Temple's bound for an excited level of H₇⁶⁺ as a piece of the square lattice

Nuclei 1–7, each of charge 1, are fixed in the xy plane at (0,0), (0,1), (0,2), (1,2), (1,3), (2,3) and (3,3), in units of 1.5. An electron in ℝ³, at distances r₁, …, r₇ from them, has H = −½Δ − 1/r₁ − … − 1/r₇ in atomic units. We enclose the lowest level E that transforms like x+y under C₂v, about the centroid, from a trial function's mean ⟨H⟩ and variance σ².

Bounds are rounded outwards (lower ones down, upper ones up), and gaps come from the printed numbers. Each basis's ⟨H⟩ and Eckart's numerator are rounded up, and ρ and Eckart's denominator down.

The point group C₂v makes the sites within {1,7}, {2,6} and {3,5} equivalent. The distances, which the sums use unrounded, are
site | to 1 | to 2 | to 3 | to 4 | to 5 | to 6 | to 7 | others' charge/distance, summed
1 | 0 | 1.5 | 3 | 3.35 | 4.74 | 5.41 | 6.36 | 1.85
2 | 1.5 | 0 | 1.5 | 2.12 | 3.35 | 4.24 | 5.41 | 2.52
3 | 3 | 1.5 | 0 | 1.5 | 2.12 | 3.35 | 4.74 | 2.65
4 | 3.35 | 2.12 | 1.5 | 0 | 1.5 | 2.12 | 3.35 | 2.87

All trial functions below have E's symmetry. If ρ is at most the next level of that symmetry, then ⟨(H−E)(H−ρ)⟩ ≥ 0, so E ≥ ⟨H⟩ − σ²/(ρ − ⟨H⟩) once ⟨H⟩ < ρ. Birman–Schwinger with N Sturmian shells on each of the 7 sites and a bounded tail certifies these floors under the first three such levels:
N | lowest | second | third | time
2 | −4.72 | −4.55 | −4.37 | 30 ms
4 | −3.35 | −2.84 | −2.42 | 30 ms
6 | −3.11 | −2.48 | −1.93 | 80 ms
8 | −3.06 | −2.38 | −1.83 | 0.3 s
12 | −3.037 | −2.344 | −1.803 | 4.9 s
So take ρ = −2.35.

As a first trial function u, add up
−e^(−0.2rᵢ²) + 2e^(−rᵢ²) + 2e^(−6rᵢ²) for i = 1, and its negative for i = 7;
3e^(−0.2rᵢ²) + 10e^(−rᵢ²) + 4e^(−6rᵢ²) for i = 2, and its negative for i = 6;
9e^(−rᵢ²) + 3e^(−6rᵢ²) for i = 3, and its negative for i = 5.
With T = −½Δ and V = T − H, normalized u has ⟨T⟩ = 1.030, ⟨V⟩ = 4.007, ‖Tu‖² = 2.559, 2⟨Tu,Vu⟩ = 11.124 and ⟨V²⟩ = 17.986. So ⟨H⟩ is in [−2.978, −2.977] and σ² = ‖Hu‖² − ⟨H⟩² ≈ 2.559 − 11.124 + 17.986 − 8.863, from unrounded integrals, is at most 0.559, which gives E ≥ −2.978 − 0.559/0.627 ≥ −3.87.

Now give each site Gaussians with exponents 0.02×2.5ʲ, j = 0–32 for s, 0–16 for p, 0–7 for d and 2–5 for f, and keep their combinations of that symmetry; the interval integrals take 44 s. Temple uses the Ritz vector, and Lehmann's bound is Temple's maximized over the basis, which grows in j or in angular momentum, whichever gives the smaller σ². The split is the percentage of σ² within 0.08 of a site, from 0.08 to 0.8, and beyond 0.8 (uncertified).
basis | size | ⟨H⟩ | σ² ≤ | split | Temple | Lehmann | its gap/(−E)
s, j≤4 | 15 | −2.956 | 0.734 | 35/52/13 | −4.17 | −4.03 | 35%
s, j≤7 | 24 | −2.996 | 0.385 | 70/20/10 | −3.60 | −3.52 | 17%
s, j≤11 | 36 | −2.997 | 0.135 | 43/27/30 | −3.21 | −3.18 | 6.0%
sp, j≤11 | 120 | −3.0299 | 0.0587 | 92/5/3 | −3.117 | −3.113 | 2.7%
sp, j≤16 | 170 | −3.0299 | 0.00999 | 59/25/16 | −3.045 | −3.044 | 0.47%
sp, j≤21 | 185 | −3.02994 | 0.00478 | 16/51/33 | −3.0370 | −3.0359 | 0.20%
spd, j≤21 | 265 | −3.03034 | 0.000766 | 77/9/14 | −3.0315 | −3.0315 | 0.038%
spd, j≤26 | 280 | −3.030348 | 0.000248 | 28/29/43 | −3.03072 | −3.03066 | 0.010%
spdf, j≤26 | 336 | −3.030360 | 8.79×10⁻⁵ | 73/16/11 | −3.03049 | −3.03048 | 0.0040%
spdf, j≤32 | 354 | −3.0303605 | 3.25×10⁻⁵ | 27/42/31 | −3.030409 | −3.030393 | 0.0011%
In the last row Temple's bound is 3.25×10⁻⁵/0.680 ≈ 4.8×10⁻⁵ under ⟨H⟩, and beats the Sturmian floor −3.037.

Raising the top exponent from 477 to 46566 divides σ² by 5.9 and lifts Temple's bound by 0.072, while the unrounded ⟨H⟩ moves by 4×10⁻⁶. A missing cusp costs variance in proportion to (charge × ψ)² at the site. The best ψ has |ψ| = 0.13 at {1,7}, |ψ| = 0.43 at {2,6}, |ψ| = 0.37 at {3,5} and |ψ| < 0.0001 at {4}, which, counting every site, predicts shares of 5%, 55%, 40% and <1%; within 0.08 of the sites, the row sp, j≤11 has 5%, 55%, 40% and <1%.

Leaving out some of the 354 functions moves the two unrounded bounds as follows:
left out | ⟨H⟩ rises by | Lehmann falls by
j>11 | 4.3×10⁻⁶ | 0.077
exponents up to 0.05 | 6.4×10⁻⁸ | 9.8×10⁻⁸
p | 0.00067 | 0.011
d | 0.00021 | 0.0029
f | 1.3×10⁻⁵ | 0.00018
those on {1,7} | 0.0017 | 0.0025
those on {2,6} | 0.021 | 0.11
those on {3,5} | 0.015 | 0.016
those on {4} | 0.00025 | 0.0039

The second level's floor from N = 2, −4.55, is under E itself and can't serve as ρ. With ρ = −2.84 from N = 4, Temple's last gap would be 0.00017 in place of 4.8×10⁻⁵. Lehmann's method with two levels under ρ = −1.81 gives E ≥ −3.030379. Its floor for the second level of this symmetry, with the second Ritz value, puts that level in [−2.333648, −2.333614], which is [0.696712, 0.696765] above E. By Eckart's inequality, at most (⟨H⟩ − E)/(ρ − E) ≤ 1.9×10⁻⁵/0.680 ≤ 2.8×10⁻⁵ of the last Ritz vector's squared norm lies outside the true state. Altogether −3.030379 ≤ E ≤ −3.0303605.